Spectral gap of a quantum graph with eight vertices and 13 wires

The wires are AB, AC, AG, BD, CF, CH, DH, EF, EH of length 1; BE, BF, DG, GH of length 3. The Hamiltonian is −d²/dx², with ψ continuous and outgoing slopes that add up to zero at each vertex, so λ₁ = 0. Bound the gap λ₂. Does an extra wire raise it or lower it?

Bounds are rounded outwards (lower ones down, upper ones up). Percentages and ratios come from the printed bounds.

No single cut disconnects the graph, so rearrangement compares it with a ring of the same length 21: λ₂ ≥ 4π²/441 ≥ 0.0895.

From above, take ψ linear on each wire, with A = 3, B = −2, C = −2, D = 3, E = −7, F = −8, G = 11, H = 0.

wire | ℓ | ∫ψ′² | ∫ψ | ∫ψ²
AB | 1 | 25 | 1/2 | 7/3
AC | 1 | 25 | 1/2 | 7/3
AG | 1 | 64 | 7 | 163/3
BD | 1 | 25 | 1/2 | 7/3
BE | 3 | 25/3 | −27/2 | 67
BF | 3 | 12 | −15 | 84
CF | 1 | 36 | −5 | 28
CH | 1 | 4 | −1 | 4/3
DG | 3 | 64/3 | 21 | 163
DH | 1 | 9 | 3/2 | 3
EF | 1 | 1 | −15/2 | 169/3
EH | 1 | 49 | −7/2 | 49/3
GH | 3 | 121/3 | 33/2 | 121
all | 21 | 320 | 2 | 1804/3

With its mean removed, λ₂ ≤ 320/(1804/3 − 2²/21) = 140/263 ≤ 0.5324.

On all such functions, ∫ψ′² − 0.51∫ψ² has the diagonal (2.49, 1.307, 2.49, 1.483, 1.483, 1.483, 0.4767, 2.313) and the off-diagonals −1.085 for ℓ = 1 and −0.5883 for ℓ = 3. Of its pivots 2.49, 0.834, 1.75, −0.145, 6.39, 5.44, 0.111, 2.93, one is negative, so these functions' gap exceeds 0.51. The rest of a general ψ vanishes at the vertices, adds its energy without a cross term, and costs at least π²/9. By Cauchy–Schwarz, 1/λ₂ ≤ 1/0.51 + 9/π², so λ₂ ≥ 0.3481. Dividing the wires into equal elements, the same two arguments give:

length | nodes | lower | upper | width/upper | time
1 | 16 | 0.399 | 0.417 | 4.3% | 2 ms
1/2 | 37 | 0.4022 | 0.4065 | 1.1% | 3 ms
1/4 | 79 | 0.4028 | 0.4039 | 0.27% | 7 ms
1/8 | 163 | 0.40299 | 0.40326 | 0.067% | 30 ms

On a wire of length ℓ, a solution of energy k² is fixed by its end values, which allows an exact count. The number of levels below k² is Σ⌊kℓ/π⌋ plus the number of negative Gaussian pivots of the vertex matrix with diagonal Σ cot kℓ and off-diagonals −1/sin kℓ.

Here every kℓ is below π, so only the pivots count.

k | pivots, A to H | count
0.63485 | 4.07, 1.32, 3.01, −0.042, 55.7, 9.78, 0.0062, 0.083 | 1
0.63486 | 4.07, 1.32, 3.01, −0.042, 55.3, 9.77, 0.0060, −0.059 | 2

The count alone gives 0.403034 ≤ λ₂ ≤ 0.403048, and its lower bound is 4.5 times the first one.

An extra wire adds both a connection and some length. The same count is repeated for four of the 28 pairs of vertices, starting where the trial ψ differs most.

added | ℓ | trial ψ at its vertices | new λ₂ ≥ | new λ₂ ≤ | change of midpoint
FG | 1 | −8, 11 | 0.55270 | 0.55271 | +37%
FG | 3 | −8, 11 | 0.44978 | 0.44979 | +12%
FG | 8 | −8, 11 | 0.16838 | 0.16839 | −58%
DE | 1 | 3, −7 | 0.43575 | 0.43576 | +8.1%
DE | 3 | 3, −7 | 0.40912 | 0.40913 | +1.5%
DE | 8 | 3, −7 | 0.16809 | 0.16810 | −58%
AC | 1 | 3, −2 | 0.41244 | 0.41245 | +2.3%
AC | 3 | 3, −2 | 0.40628 | 0.40629 | +0.80%
AC | 8 | 3, −2 | 0.16168 | 0.16169 | −60%
CH | 1 | −2, 0 | 0.40591 | 0.40592 | +0.71%
CH | 3 | −2, 0 | 0.40250 | 0.40252 | −0.13%
CH | 8 | −2, 0 | 0.16493 | 0.16494 | −59%

Among these, the largest rise is 37%, for FG of length 1, and the largest fall is 60%, for AC of length 8.